A conformal image of the disc, of degree 11 and with twofold symmetry

The region is the image of |z| < 1 under f = z + z³/6 + z⁵/10 + z⁷/14 + z⁹/18 + z¹¹/44. Bound the lowest eigenvalue λ of the continuum −∇² with a hard wall.

Bounds are rounded outwards (lower ones down, upper ones up). Gaps and percentages come from the printed bounds.

Here f′ = 1 + z²/2 + z⁴/2 + z⁶/2 + z⁸/2 + z¹⁰/4. As (1 − z²)f′ = 1 − z²/2 − z¹⁰/4 − z¹²/4 has a positive real part, f is close-to-convex and so one-to-one (Kaplan). Pulled back to the disc, with z = r exp(iθ), the problem is −∇²ψ = λ|f′|²ψ. The area is π(1 + 1/12 + 1/20 + 1/28 + 1/36 + 1/176) ≤ 1.20251π, so with j = 2.4048255…, Faber–Krahn gives λ ≥ j²/1.20251 ≥ 4.809. The trial state 1 − r² gives λ ≤ 1/(1/6 + 1/240 + 1/840 + 1/2016 + 1/3960 + 1/27456) ≤ 5.787. The torsion function solves −∇²w₁ = |f′|² term by term:

source | term of w₁ | ∫source×w₁/π
1 | (1 − r²)/4 | 0.13422
r⁴/4 | (1 − r⁶)/144 | 0.00576
r⁸/4 | (1 − r¹⁰)/400 | 0.00234
r¹²/4 | (1 − r¹⁴)/784 | 0.00127
r¹⁶/4 | (1 − r¹⁸)/1296 | 0.00080
r²⁰/16 | (1 − r²²)/7744 | 0.00014
r² × cos 2θ | (r² − r⁴)/12 × cos 2θ | 0.00485
r⁶/2 × cos 2θ | (r² − r⁸)/120 × cos 2θ | 0.00102
r¹⁰/2 × cos 2θ | (r² − r¹²)/280 × cos 2θ | 0.00056
r¹⁴/2 × cos 2θ | (r² − r¹⁶)/504 × cos 2θ | 0.00036
r¹⁸/4 × cos 2θ | (r² − r²⁰)/1584 × cos 2θ | 0.00012
r⁴ × cos 4θ | (r⁴ − r⁶)/20 × cos 4θ | 0.00124
r⁸/2 × cos 4θ | (r⁴ − r¹⁰)/168 × cos 4θ | 0.00034
r¹²/2 × cos 4θ | (r⁴ − r¹⁴)/360 × cos 4θ | 0.00022
r¹⁶/4 × cos 4θ | (r⁴ − r¹⁸)/1232 × cos 4θ | 0.00008
r⁶ × cos 6θ | (r⁶ − r⁸)/28 × cos 6θ | 0.00045
r¹⁰/2 × cos 6θ | (r⁶ − r¹²)/216 × cos 6θ | 0.00014
r¹⁴/4 × cos 6θ | (r⁶ − r¹⁶)/880 × cos 6θ | 0.00005
r⁸ × cos 8θ | (r⁸ − r¹⁰)/36 × cos 8θ | 0.00018
r¹²/4 × cos 8θ | (r⁸ − r¹⁴)/528 × cos 8θ | 0.00003
r¹⁰/2 × cos 10θ | (r¹⁰ − r¹²)/88 × cos 10θ | 0.00002

The last column adds up to m₁ ≤ 0.15419. The disc with the same torsional rigidity πm₁ has a lower level (Kohler-Jobin), so λ ≥ j²/√(8m₁) ≥ 5.2070. Iterate −∇²wₙ₊₁ = |f′|²wₙ exactly, with mₙ = ∫|f′|²wₙ/π and m₀ = area/π. Then wₙ has the energy m₂ₙ₋₁/m₂ₙ, an upper bound, and the variance m₂ₙ₋₂/m₂ₙ − (m₂ₙ₋₁/m₂ₙ)². From below, Payne–Rayner's (∫ψ)² ≥ (4π/λ)∫ψ² gives λ²ⁿ⁺¹ ≥ 4/m₂ₙ, and Temple can use λ₂ ≥ 9.61, twice Faber–Krahn's bound (Krahn–Szegő).

n | m₂ₙ₋₁ | m₂ₙ | variance | Payne–Rayner | Temple | upper | Temple's gap/upper | time so far
1 | 0.15419 | 0.026638 | 11.638 | 5.3151 | 2.743 | 5.789 | 53% | 7 ms
2 | 0.0047766 | 0.00086322 | 0.24 | 5.4098 | 5.474 | 5.5335 | 1.1% | 40 ms
3 | 0.00015631 | 2.8320×10⁻⁵ | 0.017 | 5.4413 | 5.5152 | 5.51943 | 0.077% | 0.1 s

The best mixtures of the first two, three and four iterates put λ in [5.490, 5.523], [5.51769, 5.51816] and [5.518110, 5.518113]. Against the last upper bound, Faber–Krahn is 13% too low, and Kohler-Jobin 5.6%.